The spinless Salpeter equation for two quarks of mass 0.5 GeV in a Cornell potential with a softened coupling

In the continuum in three dimensions (ħ = c = 1, r in GeV⁻¹), H = 2√(p² + 0.25) + V(r), with V = −0.6(1 − e^(−r))/r + 0.16r. Bound the lowest level E for ℓ = 0, 1 and 3. Gaps are relative to the kinetic energy, without the rest mass.

Bounds are rounded outwards (lower ones down, upper ones up). Gaps and other percentages come from the printed numbers.

Two local substitutes for the root give lower bounds. One is Herbst's inequality, which in the sector ℓ is |p| ≥ C/r with C = 2Γ(ℓ/2 + 1)²/Γ(ℓ/2 + ½)². It's applied after √(p² + 0.25) ≥ s|p| + 0.5√(1 − s²) for any s in [0, 1]. The other uses that the square root is operator monotone: for any φ(r), 0.25 + p² ≥ M = 0.25 + φ′ + (2ℓ + 2)φ/r − φ², so H ≥ V + 2√M if M ≥ 0. From above, the root lies below each tangent (0.25 + p² + μ²)/(2μ), which gives a Schrödinger operator, and Ritz's method can take it exactly in momentum space. All bounds are proved in interval arithmetic. Brackets show the gap to the best bound on the other side.

For ℓ = 0, where the kinetic energy is about 0.368 (uncertified):
- With C = 2/π and s = 0.61, V + 1.22C/r ≥ 0.4403, with its minimum at r ≈ 1.7, and the mass adds about 0.7924, so E ≥ 1.232 (99%).
- φ = 0.29r e^(−0.2r) gives M = 0.25 + 0.87e^(−0.2r) − 0.058r e^(−0.2r) − 0.0841r²e^(−0.4r) and E ≥ 1.516 (22%), tightest at r ≈ 0 and 4.4.
- φ = 0.1r e^(−0.2r) + 0.44r/(2 + r) gives M = 0.25 + 0.3e^(−0.2r) − 0.02r e^(−0.2r) + 1.32/(2 + r) − 0.01r²e^(−0.4r) − 0.088r²e^(−0.2r)/(2 + r) − 0.44r/(2 + r)² − 0.1936r²/(2 + r)² and E ≥ 1.569 (7.1%), tightest at r ≈ 2.9.
- The best φ solves a Klein–Gordon problem: a validated node count shows 0.25 + p² ≥ max(1.5876 − V, 0)²/4, so E ≥ 1.5876 (2.1%).
- The nonrelativistic tangent μ = 0.5 adds 1 to the level of p²/0.5 + V, at most 0.67644, so E ≤ 1.6765 (24%).
- The tangent μ = 0.68 adds about 1.04765 to the level of p²/0.68 + V, at most 0.57572, so E ≤ 1.6234 (9.7%).
- The radial function e^(−0.52r) has ⟨V⟩ = 12997/56355 ≈ 0.23063 and ⟨p²⟩ = 0.2704, so Jensen's inequality would put its kinetic term below 1.44278. Its momentum density, ∝ p²/(p² + 0.2704)⁴, gives about 1.38161, so E ≤ 1.6123 (6.7%).
- Polynomials of 4, 6 and 8 terms times e^(−0.8r) give E ≤ 1.595268, 1.595258 and 1.595258 (1.1 s).
So 1.5876 ≤ E ≤ 1.595258, a gap of 2.1%. The last Ritz step gained under 0.1% of that.

For ℓ = 1, where the kinetic energy is about 0.493 (uncertified):
- With C = π/2 and s = 0.7, V + 1.4C/r ≥ 1.0191, with its minimum at r ≈ 3.3, and the mass adds about 0.7141, so E ≥ 1.733 (54%).
- φ = 0.28r e^(−0.2r) gives M = 0.25 + 1.4e^(−0.2r) − 0.056r e^(−0.2r) − 0.0784r²e^(−0.4r) and E ≥ 1.936 (13%), tightest at r ≈ 4.5.
- φ = 0.09r e^(−0.2r) + 0.5r/(2 + r) gives M = 0.25 + 0.45e^(−0.2r) − 0.018r e^(−0.2r) + 2.5/(2 + r) − 0.0081r²e^(−0.4r) − 0.09r²e^(−0.2r)/(2 + r) − 0.5r/(2 + r)² − 0.25r²/(2 + r)² and E ≥ 1.956 (8.6%), tightest at r ≈ 4.0.
- The best φ gives E ≥ 1.9933 (1.0%).
- The nonrelativistic tangent μ = 0.5 adds 1 to the level of p²/0.5 + V, at most 1.11719, so E ≤ 2.1172 (25%).
- The tangent μ = 0.75 adds about 1.08333 to the level of p²/0.75 + V, at most 0.94183, so E ≤ 2.0252 (6.5%).
- The radial function r e^(−0.6r) has ⟨V⟩ = 220757/439230 ≈ 0.50260 and ⟨p²⟩ = 0.36, so Jensen's inequality would put its kinetic term below 1.56205. Its momentum density, ∝ p⁴/(p² + 0.36)⁶, gives about 1.51040, so E ≤ 2.0130 (4.0%).
- Polynomials of 4, 6 and 8 terms times r e^(−r) give E ≤ 1.998428, 1.998400 and 1.998400 (1.4 s).
So 1.9933 ≤ E ≤ 1.998400, a gap of 1.0%. The last Ritz step gained under 0.1% of that.

For ℓ = 3, where the kinetic energy is about 0.700 (uncertified):
- With C = 9π/8 and s = 0.79, V + 1.58C/r ≥ 1.7864, with its minimum at r ≈ 5.6, and the mass adds about 0.6131, so E ≥ 2.399 (28%).
- φ = 6r/(25 + r²) gives M = 0.25 + 54/(25 + r²) − 48r²/(25 + r²)² and E ≥ 2.498 (13%), tightest at r ≈ 0 and 6.0.
- φ = 3.7r/(25 + r²) + 0.5r/(5 + r) gives M = 0.25 + 4.5/(5 + r) + 33.3/(25 + r²) − 0.5r/(5 + r)² − 0.25r²/(5 + r)² − 3.7r²/((5 + r)(25 + r²)) − 21.09r²/(25 + r²)² and E ≥ 2.537 (7.9%), tightest at r ≈ 6.2.
- The best φ gives E ≥ 2.5889 (0.44%).
- The nonrelativistic tangent μ = 0.5 adds 1 to the level of p²/0.5 + V, at most 1.79249, so E ≤ 2.7925 (29%).
- The tangent μ = 0.85 adds about 1.14412 to the level of p²/0.85 + V, at most 1.47230, so E ≤ 2.6165 (3.9%).
- The radial function r³ e^(−0.72r) has ⟨V⟩ ≈ 0.893589 and ⟨p²⟩ = 0.5184, so Jensen's inequality would put its kinetic term below 1.75317. Its momentum density, ∝ p⁸/(p² + 0.5184)¹⁰, gives about 1.710514, so E ≤ 2.6042 (2.2%).
- Polynomials of 4, 6 and 8 terms times r³ e^(−r) give E ≤ 2.592031, 2.591986 and 2.591986 (1.4 s).
So 2.5889 ≤ E ≤ 2.591986, a gap of 0.44%. The last Ritz step gained under 0.1% of that.

The step from ℓ = 0 to ℓ = 1 is therefore between 0.398 and 0.411 GeV.